Ground state of a quantum graph with four independent loops and five Dirichlet ends

The wires are AB, AF, AK, BC, BJ, CD, CF, DE, EG, EH, GJ, HI, HK, IJ, DO, FO, GO, IO, KO of length 1. On each, the Hamiltonian is −d²/dx². At an end marked O, ψ = 0. At the vertices A to K, ψ is continuous and its outgoing slopes add up to zero. Bound the lowest level λ₁.

Bounds are rounded outwards (lower ones down, upper ones up), and the tabulated energies are rounded up. Gaps come from the printed bounds.

The total length is 19, and every point has two routes to O that share no wire, so rearrangement onto an interval gives λ₁ ≥ π²/361 ≥ 0.0273.

The torsion function w solves −w″ = 1. Its vertex values, named after the vertices, obey Σ(own − neighbour's)/ℓ = Σℓ/2, summed over a vertex's wires, of lengths ℓ:

6A − 2B − 2F − 2K = 3
−2A + 6B − 2C − 2J = 3
−2B + 6C − 2D − 2F = 3
−2C + 6D − 2E = 3
−2D + 6E − 2G − 2H = 3
−2A − 2C + 6F = 3
−2E + 6G − 2J = 3
−2E + 6H − 2I − 2K = 3
−2H + 6I − 2J = 3
−2B − 2G − 2I + 6J = 3
−2A − 2H + 6K = 3

So (A, B, C, D, E, F, G, H, I, J, K) = (303, 337, 303, 230, 282, 237, 229, 282, 229, 300, 230)/70.

wire | ℓ | w, with x from the first end | maximum | ∫w | ∫w²
AB | 1 | 303/70 + 69x/70 − x²/2 | 4.814 at x = 69/70 | 4.655 | 21.69
AF | 1 | 303/70 − 31x/70 − x²/2 | 4.329 at A | 3.940 | 15.60
AK | 1 | 303/70 − 19x/35 − x²/2 | 4.329 at A | 3.890 | 15.23
BC | 1 | 337/70 + x/70 − x²/2 | 4.814 at x = 1/70 | 4.655 | 21.69
BJ | 1 | 337/70 − x/35 − x²/2 | 4.814 at B | 139/30 | 21.49
CD | 1 | 303/70 − 19x/35 − x²/2 | 4.329 at C | 3.890 | 15.23
CF | 1 | 303/70 − 31x/70 − x²/2 | 4.329 at C | 3.940 | 15.60
DE | 1 | 23/7 + 87x/70 − x²/2 | 141/35 at E | 3.740 | 14.04
EG | 1 | 141/35 − 9x/35 − x²/2 | 141/35 at E | 56/15 | 13.99
EH | 1 | 141/35 + x/2 − x²/2 | 4.154 at x = 1/2 | 4.112 | 16.91
GJ | 1 | 229/70 + 53x/35 − x²/2 | 30/7 at J | 3.862 | 15.00
HI | 1 | 141/35 − 9x/35 − x²/2 | 141/35 at H | 56/15 | 13.99
HK | 1 | 141/35 − 17x/70 − x²/2 | 141/35 at H | 3.740 | 14.04
IJ | 1 | 229/70 + 53x/35 − x²/2 | 30/7 at J | 3.862 | 15.00
DO | 1 | 23/7 − 39x/14 − x²/2 | 23/7 at D | 1.726 | 3.88
FO | 1 | 237/70 − 101x/35 − x²/2 | 3.386 at F | 1.776 | 4.11
GO | 1 | 229/70 − 97x/35 − x²/2 | 3.271 at G | 1.719 | 3.85
IO | 1 | 229/70 − 97x/35 − x²/2 | 3.271 at I | 1.719 | 3.85
KO | 1 | 23/7 − 39x/14 − x²/2 | 23/7 at K | 1.726 | 3.88

For a positive function, the least value of −w″/w is a lower bound (Barta), so λ₁ ≥ 1/max w ≥ 0.2077. As a trial state, w gives λ₁ ≤ ∫w/∫w² ≈ 65.05/249.1, at most 0.2612.

Grounding one more vertex (ψ = 0 there) gives a lowest level of at most λ₂. The new torsion function peaks at 3.062 for A, 2.893 for B, 3.062 for C, 3.653 for D, 3.640 for E, 3.445 for F, 3.753 for G, 3.640 for H, 3.753 for I, 2.901 for J and 3.653 for K. With B grounded it has A = 255/149, C = 255/149, D = 297/149, E = 825/298, F = 489/298, G = 609/298, H = 825/298, I = 609/298, J = 555/298, K = 297/149 and peaks on EH, so Barta gives λ₂ ≥ 0.345.

With more digits, the energy of w is 65.055/249.06 ≈ 0.2612, and its variance is 19/249.06 − 0.2612² ≈ 0.00806. Temple's bound is 0.2612 − 0.00806/(0.345 − 0.2612), so λ₁ ≥ 0.1650, no better than Barta's 0.2077. Each further step solves −v″ = w and replaces w by v. The table gives its energy and variance, and Temple's bound both with λ₂ ≥ 0.345 and with λ₂ ≥ 0.827, which an exact count of levels proves.

step | upper | variance | lower, with 0.345 | with 0.827 | smaller gap/upper | time so far
1 | 0.2612 | 0.00806 | 0.1650 | 0.2469 | 5.5% | <1 ms
2 | 0.2597507 | 3.96×10⁻⁵ | 0.259286 | 0.259680 | 0.027% | 2 ms
3 | 0.2597113 | 2.124×10⁻⁶ | 0.2596863 | 0.2597075 | 0.0015% | 5 ms
4 | 0.25970818 | 1.84×10⁻⁷ | 0.25970602 | 0.25970785 | 0.00013% | 7 ms